S–H stretches of H₂S⁺ with 3 quanta

In H₂S⁺, take 2 S–H bonds that share their S atom, and no other motion. With Δrᵢ a bond's extension and Morse parameters a = 1.73 Å⁻¹, let xᵢ = aᵢΔrᵢ ∈ ℝ, pᵢ = −i∂/∂xᵢ and yᵢ = 1 − exp(−xᵢ). Masses, angles and B3LYP/def2-TZVPP force constants, rounded, give in cm⁻¹

H = 51.6(p₁² + p₂²) − 0.17p₁p₂ + 32000(y₁² + y₂²) + 110y₁y₂.

With eigenvalues E₀ ≤ E₁ ≤ … counted by multiplicity, enclose the cluster E₆ to E₉, in which the bonds share 3 quanta. All claims are about this model, not about experiment.

Bounds, including derived ones and the highest Ritz value, are rounded outwards (lower ones down, upper ones up), and the fraction paid for each cross term is rounded up. Percentages come from the printed numbers.

Uncoupled, the Morse levels are 2569.981(v + ½) − 51.6(v + ½)². In products of those states the cluster's diagonal energies are 9635.2 for |30⟩, |03⟩; 9842.0 for |21⟩, |12⟩. Moving one quantum gives elements such as ⟨30|H|21⟩ = 0.1 and ⟨21|H|12⟩ = 0.2; for harmonic bonds 1 and 2 with a single quantum it would be −0.085·24.90 + 55/24.90 = 0.1, where 24.90 is √(32000/51.6). The eigenvalues of this block are the usual local-mode estimate, and are not bounds.

To count levels, pay for each cross term out of its two squares (2|ab| ≤ a² + b²). That leaves 0.998 of the pᵢ² terms and 0.998 of the yᵢ² terms, so H is at least a sum of Morse oscillators with levels 2564.841(v + ½) − 51.4968(v + ½)². It gives E₆ ≥ 9615.6, which is 19.6 too low. But it has just 10 states with at most 3 quanta, and the lowest of the others, |04⟩, proves E₁₀ ≥ 11768.5.

That is 1926 above the highest Ritz value in those 10 products, 9842.16, so Temple's inequality, with that Ritz vector's variance, gives E₉ ≥ 9842.10. For the other levels it would divide by spacings inside the cluster. Lehmann's method needs only the outer gap: if (H − λ)(H − 11768.5) is negative on a j-dimensional space, then E_(10−j) > λ. The table gives the distance between Lehmann's and Ritz's bounds before rounding (but with their floating-point margins), for three levels and for the widest in the cluster, which is also given relative to the cluster's spread of 207.

quanta in the basis | functions | E₀ | E₆ | E₉ | widest | widest/spread | time
≤ 3 | 10 | 1.3×10⁻⁵ | 0.032 | 0.053 | 0.053 | 0.026% | 20 ms
≤ 5 | 21 | 1.7×10⁻⁷ | 0.0043 | 0.0098 | 0.0098 | 0.0047% | 20 ms
≤ 7 | 36 | 5.1×10⁻⁸ | 9.0×10⁻⁵ | 0.00019 | 0.00019 | 9.2×10⁻⁵% | 30 ms
≤ 9 | 55 | 6.4×10⁻⁸ | 3.3×10⁻⁶ | 5.1×10⁻⁶ | 5.1×10⁻⁶ | 2.5×10⁻⁶% | 30 ms

The best enclosures are 2544.22126 ≤ E₀ ≤ 2544.22127 and the following. The last column is the Ritz state's weight on products with all quanta in one bond, uncertified.

level | enclosure | block's eigenvalue | which is | weight
E₆ | [9635.21742, 9635.21743] | 9635.2323 | too high | 1.00
E₇ | [9635.21783, 9635.21784] | 9635.2327 | too high | 1.00
E₈ | [9841.81152, 9841.81153] | 9841.8257 | too high | 4×10⁻⁷
E₉ | [9842.13472, 9842.13473] | 9842.1492 | too high | 5×10⁻⁷

The same calculation encloses the lower clusters. The lowest 2 levels of a cluster span [0.17250, 0.17252] with 1 quantum, [0.006640, 0.006660] with 2 and [0.000400, 0.000420] with 3. So for these S–H bonds the span provably shrinks from 1 to 3 quanta.

Gaps and ratios use the printed bounds unless stated. Intermediate decimals and uncertified values are each rounded from full precision.